Cluster expansion of a lattice gas on the stacked triangular lattice: how to share the energy among clusters

The infinite stacked triangular lattice consists of the integer points (x, y, z), with metric R² = x² + xy + y² + 2z². Each site has an occupation n = 0 or 1, and H = Σ V nᵢnⱼ + Σ W nᵢnⱼnₖ − Σ μ nᵢ, counting each pair once, with couplings labelled by symmetry class. W acts on every image of the equilateral triangle (0,0,0), (1,0,0), (0,1,0) (2 per site).

class | R² | example | pairs per site
1 | 1 | (0,0,0) to (1,0,0) | 3
2 | 2 | (0,0,0) to (0,0,1) | 1
3′ | 3 | (0,0,0) to (1,1,0), Δz = 0 | 3

Bound the ground-state energy per site, E₀, for (V₁, V₂, V₃′, W, μ) = (8, 1, 3, −3, 24), (5, 2, 5, −1, 15) and (6, 3, 2, −2, 37).

With spatial averages θ = ⟨n⟩, P = ⟨nᵢnⱼ⟩ and T = ⟨nᵢnⱼnₖ⟩, the energy per site is E = 3V₁P₁ + V₂P₂ + 3V₃′P₃′ + 2WT − μθ. If a cluster's energy ε averages to E over its symmetry images, then E₀ ≥ min ε. Equal shares divide each coefficient by the number of such terms in the cluster. Optimized shares, from a linear program, move weight between terms that are congruent under the lattice's symmetries. Consistent marginals also allow differences of congruent products that are not in H, which average to zero too. Every bound is checked exactly on all states. The clusters need not be nested, and a site's letter also stands for its value.

sites | cluster | terms in θ, P₁, P₂, P₃′, T | states up to symmetry
5 | a (0,0,0), b (1,0,0), c (0,1,0), d (1,1,0), e (1,0,1) | 5, 5, 1, 1, 2 | 24
8 | a (0,0,0), b (1,0,0), c (0,1,0), d (1,1,0), e (0,0,1), f (1,0,1), g (0,1,1), k (1,1,1) | 8, 10, 4, 2, 4 | 58
9 | a (0,0,0), b (1,0,0), c (2,0,0), d (0,1,0), e (1,1,0), f (0,2,0), g (1,0,1), k (0,1,1), l (1,1,1) | 9, 12, 3, 3, 5 | 120
14 | a (1,0,0), b (2,0,0), c (0,1,0), d (1,1,0), e (2,1,0), f (0,2,0), g (1,2,0), k (1,0,1), l (2,0,1), m (0,1,1), o (1,1,1), p (2,1,1), r (0,2,1), s (1,2,1) | 14, 24, 7, 12, 12 | 904

The 5-site cluster can be checked by hand. The table below lists its states up to symmetry, with their sums of the terms in θ, P₁, P₂, P₃′, T, and their energies.
For (8, 1, 3, −3, 24), equal shares for (θ, P₁, P₂, P₃′, T) are (−24/5, 24/5, 1, 9, −3), which gives ε₁ ≥ −48/5. Adding (24/5)e − (72/35)(a + d) − (24/35)c + (24/35)(ac + cd) − (48/35)bc, which averages to 0, gives ε₁′ ≥ −48/7.
For (5, 2, 5, −1, 15), equal shares are (−3, 3, 2, 15, −1), which gives ε₂ ≥ −6. Adding 3e − (9/7)(a + d) − (3/7)c + (3/7)(ac + cd) − (6/7)bc, which averages to 0, gives ε₂′ ≥ −30/7.
For (6, 3, 2, −2, 37), equal shares are (−37/5, 18/5, 3, 6, −2), which gives ε₃ ≥ −93/5. Adding (22/5)e − (61/35)(a + d) + (39/35)c − (71/35)b − (16/35)(ac + cd) − (11/35)(ab + bd) + (54/35)bc, which averages to 0, gives ε₃′ ≥ −107/7.

abcde | sums of its terms | 5ε₁ | 35ε₁′ | ε₂ | 7ε₂′ | 5ε₃ | 7ε₃′
00000 | 0, 0, 0, 0, 0 | 0 | 0 | 0 | 0 | 0 | 0
00001 | 1, 0, 0, 0, 0 | −24 | 0 | −3 | 0 | −37 | −21
00010 | 1, 0, 0, 0, 0 | −24 | −240 | −3 | −30 | −37 | −64
00011 | 2, 0, 0, 0, 0 | −48 | −240 | −6 | −30 | −74 | −85
00100 | 1, 0, 0, 0, 0 | −24 | −192 | −3 | −24 | −37 | −44
00101 | 2, 0, 0, 0, 0 | −48 | −192 | −6 | −24 | −74 | −65
00110 | 2, 1, 0, 0, 0 | −24 | −240 | −3 | −30 | −56 | −86
00111 | 3, 1, 0, 0, 0 | −48 | −240 | −6 | −30 | −93 | −107
01000 | 1, 0, 0, 0, 0 | −24 | −168 | −3 | −21 | −37 | −66
01001 | 2, 0, 1, 0, 0 | −43 | −133 | −4 | −7 | −59 | −66
01010 | 2, 1, 0, 0, 0 | −24 | −240 | −3 | −30 | −56 | −107
01011 | 3, 1, 1, 0, 0 | −43 | −205 | −4 | −16 | −78 | −107
01100 | 2, 1, 0, 0, 0 | −24 | −240 | −3 | −30 | −56 | −74
01101 | 3, 1, 1, 0, 0 | −43 | −205 | −4 | −16 | −78 | −74
01110 | 3, 3, 0, 0, 1 | −15 | −225 | −1 | −22 | −67 | −107
01111 | 4, 3, 1, 0, 1 | −34 | −190 | −2 | −8 | −89 | −107
10010 | 2, 0, 0, 1, 0 | −3 | −165 | 9 | 45 | −44 | −86
10011 | 3, 0, 0, 1, 0 | −27 | −165 | 6 | 45 | −81 | −107
10110 | 3, 2, 0, 1, 0 | 21 | 27 | 12 | 69 | −45 | −86
10111 | 4, 2, 0, 1, 0 | −3 | 27 | 9 | 69 | −82 | −107
11010 | 3, 2, 0, 1, 0 | 21 | 3 | 12 | 66 | −45 | −106
11011 | 4, 2, 1, 1, 0 | 2 | 38 | 11 | 80 | −67 | −106
11110 | 4, 5, 0, 1, 2 | 39 | 105 | 16 | 91 | −48 | −98
11111 | 5, 5, 1, 1, 2 | 20 | 140 | 15 | 105 | −70 | −98

For (8, 1, 3, −3, 24), take particles only where y + z ≡ 0 mod 2 (2-site cell, space group Immm). Its moments (θ, P₁, P₂, P₃′, T) are (1/2, 1/6, 0, 1/6, 0), so E₀ ≤ −13/2. The table gives a lowest state of each cluster under equal shares, and its lower bounds. Gaps, in brackets, are relative to the ordering energy (a uniformly random configuration’s energy minus this one’s), −17/4 + 13/2 = 9/4. An entry “same” repeats the bound to its left.

sites | lowest state | equal | optimized | marginals
5 | 00011 | −48/5 (138%) | −48/7 (16%) | same
8 | 00111100 | −36/5 (31%) | −48/7 (16%) | −27/4 (11%)
9 | 101001011 | −34/3 (215%) | −48/7 (16%) | −27/4 (11%)
14 | 00101000100010 | −48/7 (16%) | −13/2 | same

So E₀ = −13/2. On 5 sites equal shares pick 00011, which, averaged over the cluster's symmetries, gives ⟨a⟩ = 1/2 but ⟨e⟩ = 1, although these are congruent. On 8 sites optimized shares still allow 00010110 (2/7), 00011010 (2/7) and 00111100 (3/7), which give ⟨abg⟩ = 3/28 but ⟨afg⟩ = 1/14.

For (5, 2, 5, −1, 15), take particles only at (0,0,0), with periods (1,0,1), (1,0,−1), (0,2,0) (4-site cell, space group Fmmm). Its moments are (1/4, 0, 0, 0, 0), so E₀ ≤ −15/4. Gaps, in brackets, are relative to the ordering energy, 1/4 + 15/4 = 4.

sites | lowest state | equal | optimized | marginals
5 | 00011 | −6 (56%) | −30/7 (13%) | same
8 | 00111100 | −9/2 (19%) | −30/7 (13%) | −25/6 (10%)
9 | 101001011 | −85/12 (83%) | −30/7 (13%) | −25/6 (10%)
14 | 00101000100010 | −30/7 (13%) | −15/4 | same

So E₀ = −15/4.

For (6, 3, 2, −2, 37), take vacancies only at (0,0,0), with periods (1,0,1), (1,0,−1), (0,2,0) (4-site cell, space group Fmmm). Its moments are (3/4, 1/2, 1/2, 1/2, 1/4), so E₀ ≤ −61/4. Gaps, in brackets, are relative to the ordering energy, −49/4 + 61/4 = 3.

sites | lowest state | equal | optimized | marginals
5 | 00111 | −93/5 (112%) | −107/7 (1.2%) | same
8 | 01111110 | −349/20 (73%) | −107/7 (1.2%) | −275/18 (0.93%)
9 | 101001111 | −629/30 (191%) | −107/7 (1.2%) | −275/18 (0.93%)
14 | 01101101011101 | −655/42 (12%) | −61/4 | same

So E₀ = −61/4. On 5 sites equal shares pick 00111, which gives ⟨b⟩ = 0 but ⟨e⟩ = 1. On 8 sites optimized shares still allow 00111100 (4/7), 01111001 (2/7) and 01111110 (1/7), which give ⟨abfg⟩ = 1/14 but ⟨abeg⟩ = 0.

The linear programs for the two largest clusters took 0.06 s on 9 sites and 0.4 s on 14 sites.